How many s, p, d, f and g electrons does Ra³⁰⁺ have?

The radium ion Ra³⁰⁺ has 58 electrons and a fixed nucleus, with H = Σᵢ(−½∇ᵢ² − 88/rᵢ) + W (continuum, nonrelativistic, atomic units), where W sums 1/rᵢⱼ over 1653 pairs. Let n count the electrons with orbital angular momentum l. Bound ⟨n⟩ in an exact ground state, of energy E.

Bounds are rounded outwards (lower ones down, upper ones up). The gap and percentages come from the printed numbers.

The Hartree–Fock determinant [Kr] 4d¹⁰ 4f¹² ³H gives E ≤ −22682. So for any number t, a lower bound L on H + tn gives, in the ground state, t⟨n⟩ ≥ L − E ≥ L + 22682. Smearing the 58 electrons to Gaussians of width s lowers their repulsion, and their difference from a screening charge (charges q shaped like exp(−r²/a²)) has a positive Coulomb energy. Dropping that square gives Onsager's inequality W ≥ Σᵢu(rᵢ) − D, with u(r) = maxₛ[Σq erf(r/√(a² + s²))/r − 1/(√(2π)s)] and D = ΣΣqq′/√(π(a² + a′²)). That leaves independent electrons, whose lowest levels we add up. At t = 0, (q, a) = (1.6, 0.016), (6, 0.047), (15.6, 0.12), (34.5, 0.31) gives D ≤ 6753.08 (the unrounded sum of self-energies near 63.8, 306, 809, 1532 and cross terms near 218, 233, 201, 820, 745, 1827). At a few radii, with one term for each Gaussian and the smeared electron's self-energy last, adding the terms as rounded:

r | best s | u(r) | screened charge 88 − ru
0.01 | 0.012 | 83 + 138 + 146 + 125 − 33 = 459 | 83.4
0.02 | 0.014 | 65 + 131 + 144 + 125 − 28 = 437 | 79.3
0.05 | 0.023 | 31.6 + 98.8 + 136.4 + 124.2 − 17.3 = 373.7 | 69.3
0.1 | 0.037 | 16.0 + 58.9 + 115.4 + 120.6 − 10.8 = 300.1 | 58.0
0.2 | 0.062 | 8.0 + 30.0 + 75.2 + 108.5 − 6.4 = 215.3 | 44.9
0.5 | 0.15 | 3.20 + 12.00 + 31.19 + 66.24 − 2.66 = 109.97 | 33.0
1 | 0.39 | 1.60 + 6.00 + 15.59 + 34.34 − 1.02 = 56.51 | 31.5

Lower bounds on the filled levels of −½∇² − 88/r + u are 1s² −3429.16, 2s² −622.31, 2p⁶ −604.21, 3s² −180.71, 3p⁶ −171.61, 3d¹⁰ −154.20, 4s² −68.26, 4p⁶ −64.01, 4d¹⁰ −55.99, 4f¹² −44.95, so E ≥ −16281.16 − 6753.08 ≥ −23035. That gap, 353 or 1.6% of the upper bound's size, gets divided by t, so t can't be small, while a large t distorts the atom.

The term tn shifts every level of one l by t, so t > 0 bounds the count from below and t < 0 from above. Each time the screening is refitted and the levels are refilled. An l that the determinant leaves empty is only lowered. The table has the best t tried from a round series, and, if that gives information, a smaller and a larger one.

l | t | L | count
s | 200 | −21890 | ≥ 3.9
s | 500 | −20690 | ≥ 3.9
s | 1000 | −19488 | ≥ 3.1
s | −20 | −23214 | ≤ 26.6
s | −50 | −23611 | ≤ 18.6
s | −100 | −24809 | ≤ 21.3
p | 70 | −22027 | ≥ 9.3
p | 150 | −21076 | ≥ 10.7
p | 300 | −20165 | ≥ 8.3
p | −20 | −23434 | ≤ 37.6
p | −50 | −24264 | ≤ 31.7
p | −100 | −26187 | ≤ 35.1
d | 70 | −22121 | ≥ 8.0
d | 150 | −21367 | ≥ 8.7
d | 300 | −21338 | ≥ 4.4
d | −20 | −23455 | ≤ 38.7
d | −50 | −24385 | ≤ 34.1
d | −100 | −26322 | ≤ 36.4
f | 5000 | −22843 | ≥ −0.1 (no information)
f | −20 | −23292 | ≤ 30.5
f | −50 | −23891 | ≤ 24.2
f | −100 | −25370 | ≤ 26.9
g | −15 | −23035 | ≤ 23.6
g | −30 | −23065 | ≤ 12.8
g | −70 | −23802 | ≤ 16.0

With the p levels raised by 150, (q, a) = (2.2, 0.019), (9.2, 0.062), (19.9, 0.17), (26.1, 0.39) gives D ≤ 6284.64 and, per electron, the lower bounds 1s² −3446.42, 2s² −635.38, 2p⁶ −467.85, 3s² −190.06, 3d¹⁰ −164.52, 4s² −73.40, 4d¹⁰ −61.35, 4f¹⁴ −50.67, 5s² −36.87, 5d⁸ −31.44, so H + tn ≥ −14790.96 − 6284.64 ≥ −21076. Compared with t = 0, the filling has 2 more in 4f, 2 more in 5s and 8 more in 5d, with 6 fewer in 3p and 6 fewer in 4p. Hence the p count is ≥ (−21076 + 22682)/150 ≥ 10.7.

With the d levels raised by 150, (q, a) = (2.3, 0.019), (7.4, 0.056), (23, 0.18), (24.9, 0.48) gives D ≤ 5687.61 and, per electron, the lower bounds 1s² −3466.06, 2s² −655.78, 2p⁶ −638.72, 3s² −202.90, 3p⁶ −194.71, 4s² −79.86, 4p⁶ −75.83, 4f¹⁴ −58.17, 5s² −39.20, 5p⁶ −37.28, 3d¹⁰ −29.78, so H + tn ≥ −15679.02 − 5687.61 ≥ −21367. Compared with t = 0, the filling has 2 more in 4f, 2 more in 5s and 6 more in 5p, with 10 fewer in 4d. Hence the d count is ≥ (−21367 + 22682)/150 ≥ 8.7.

With the g levels lowered by 30, (q, a) = (2.1, 0.018), (7.5, 0.055), (18.7, 0.14), (29.1, 0.4) gives D ≤ 6250.98 and, per electron, the lower bounds 1s² −3438.46, 2s² −633.38, 2p⁶ −614.99, 3s² −191.83, 3p⁶ −182.80, 3d¹⁰ −165.64, 4s² −75.10, 4p⁶ −70.91, 4d¹⁰ −63.13, 5g¹² −53.01, so H + tn ≥ −16813.56 − 6250.98 ≥ −23065. Compared with t = 0, the filling has 12 more in 5g, with 12 fewer in 4f. Hence the g count is ≤ (−23065 + 22682)/(−30) ≤ 12.8.

Taking the best rows, and that each count lies between 0 and 58:

l | determinant | certified
s | 2 + 2 + 2 + 2 | 3.9 to 18.6
p | 6 + 6 + 6 | 10.7 to 31.7
d | 10 + 10 | 8.7 to 34.1
f | 12 | 0.0 to 24.2
g | 0 | 0.0 to 12.8

The lower bounds account for 23.3 of the 58 electrons, or 40%. The table shows a positive mean count for s, p and d, and leaves that open for f and g.